Is there a gap in a qutrit chain with the moves 11 ↔ 20 and 12 ↔ 21?

Each site of an infinite chain has the states |0⟩, |1⟩, |2⟩, and H = Σhᵢ, where hᵢ acts on 2 consecutive sites as P₁ + P₂ + P₃, with orthogonal projectors on
P₁: |11⟩ − 2|20⟩
P₂: |12⟩ + 2|21⟩
P₃: |02⟩
Bound Δ, the infimum of the positive spectrum over all finite defects and domain walls between zero-energy states.

All bounds are rounded outwards (lower ones down, upper ones up). The percentage width comes from the printed bounds, as does the percentage after “at least”, which is rounded down.

The moves conserve the count N(1) + 2N(2). Up to period 3, the repeating patterns on which no term acts are 0, 2, 01 and 001.

Upper bounds. H maps a finite defect in such patterns only to other shapes and positions of it, and any positive level among these is at least Δ (z is the Bloch phase per step, tried at ±1). A search of hundreds of defects for low levels gave these examples:
- …000 110 222… and …000 200 222… form a closed class, which stays in place. On it 5H = [[6,−2], [−2,14]]. Here the lowest level is (10 − 2√5)/5 ≤ 1.106.
- …222 1 222… only hops, in steps of 1. On it 5H = 5 + 2z + 2z⁻¹. At z = −1 this is 1/5.
- …000 2 000… and …000 11 000… form a closed class, which stays in place. On it 5H = [[9,−2], [−2,1]]. Here the lowest level is (5 − 2√5)/5 ≤ 0.105573.

On 3 sites, h₁+h₂ splits the strings on which it acts into connected classes:
002 (and 2 more with this spectrum): 1
011 020 (and 1 more with this spectrum): [[1,−2], [−2,9]]/5, characteristic polynomial 5x² − 10x + 1, eigenvalues (5 − 2√5)/5, (5 + 2√5)/5
110 200: [[1,−2], [−2,4]]/5, eigenvalues 0, 1
111 120 201 210: [[2,−2,−2,0], [−2,5,0,2], [−2,0,4,0], [0,2,0,4]]/5, characteristic polynomial x(x − 1)(5x² − 10x + 4), eigenvalues 0, (5 − √5)/5, 1, (5 + √5)/5
112 121 202 211 220: [[2,2,−2,0,0], [2,5,0,2,0], [−2,0,9,0,0], [0,2,0,5,−2], [0,0,0,−2,4]]/5, characteristic polynomial (x − 1)(625x⁴ − 2500x³ + 3025x² − 1050x + 64), eigenvalues 0.0769, 0.445, 1, 1.55, …
122 212 221: [[1,2,0], [2,5,2], [0,2,4]]/5, eigenvalues 0, 3/5, 7/5

Lower bounds. Let εₘ be the least nonzero level of m consecutive terms with open ends. Terms more than 1 apart commute, so their products are ≥ 0, and ‖h‖ ≤ 1. Squaring the block and adding its translates, as Knabe did, then gives Δ ≥ (mεₘ − 1)/(m − 1), which no length below makes positive. More flexibly, a semidefinite program makes Σᵢⱼhᵢhⱼ/(m − |i − j|) − γΣhᵢ/m + Y⊗1 − 1⊗Y ≥ 0 on the block, where Y acts on the excited states of m − 1 terms, within each class of strings that they connect. Over all translates Y cancels and only distant products are missing, so H² ≥ γH and Δ ≥ γ.
m | largest matrix | εₘ ≥ | in the class of | unknowns in Y | γ | seconds
2 | 5 | 0.0769 | 112 | 3 | fails (≈ −0.81) | 0.02
3 | 12 | 0.0190 | 1111 | 34 | fails (≈ −0.12) | 0.05
4 | 30 | 0.0190 | 11110 | 237 | 0.0864 | 0.3
5 | 76 | 0.0190 | 111100 | 1526 | 0.105572 | 2
6 | 196 | 0.0190 | 1111000 | – | not run | 0.2

What mattered at m = 5. Each version of that inequality is limited by a worst block state (uncertified), whose products at distance 0, 1, … add up to about the best γ, in units of its energy. With Y = 0 it has 20, 60, 20, ≈0, ≈0% of its energy on successive terms (averaged over degenerate states), whereas Y forces equal shares.
version | % of its energy in the leading parts of h | products by distance | γ
Y = 0 | P₃: 59, P₁: 41, the rest: <1 | 1.000, −1.398, 0.241, ≈0, ≈0 | none
no products beyond distance 1 | P₃: 50, P₁: 43, P₂: 7 | 1.000, −1.260 | none
full | P₃: 50, P₁: 45, P₂: 5 | 1.000, −0.894, ≈0, ≈0, ≈0 | 0.105572

So 0.105572 ≤ Δ ≤ 0.105573, a width of under 0.001% of the upper bound. The level ε₆ ≤ 0.0191, with 21, 60, 19, ≈0, ≈0, ≈0% of its energy on successive terms (averaged over its degenerate states), lies at least 81% below Δ: the ends put it inside the bulk gap.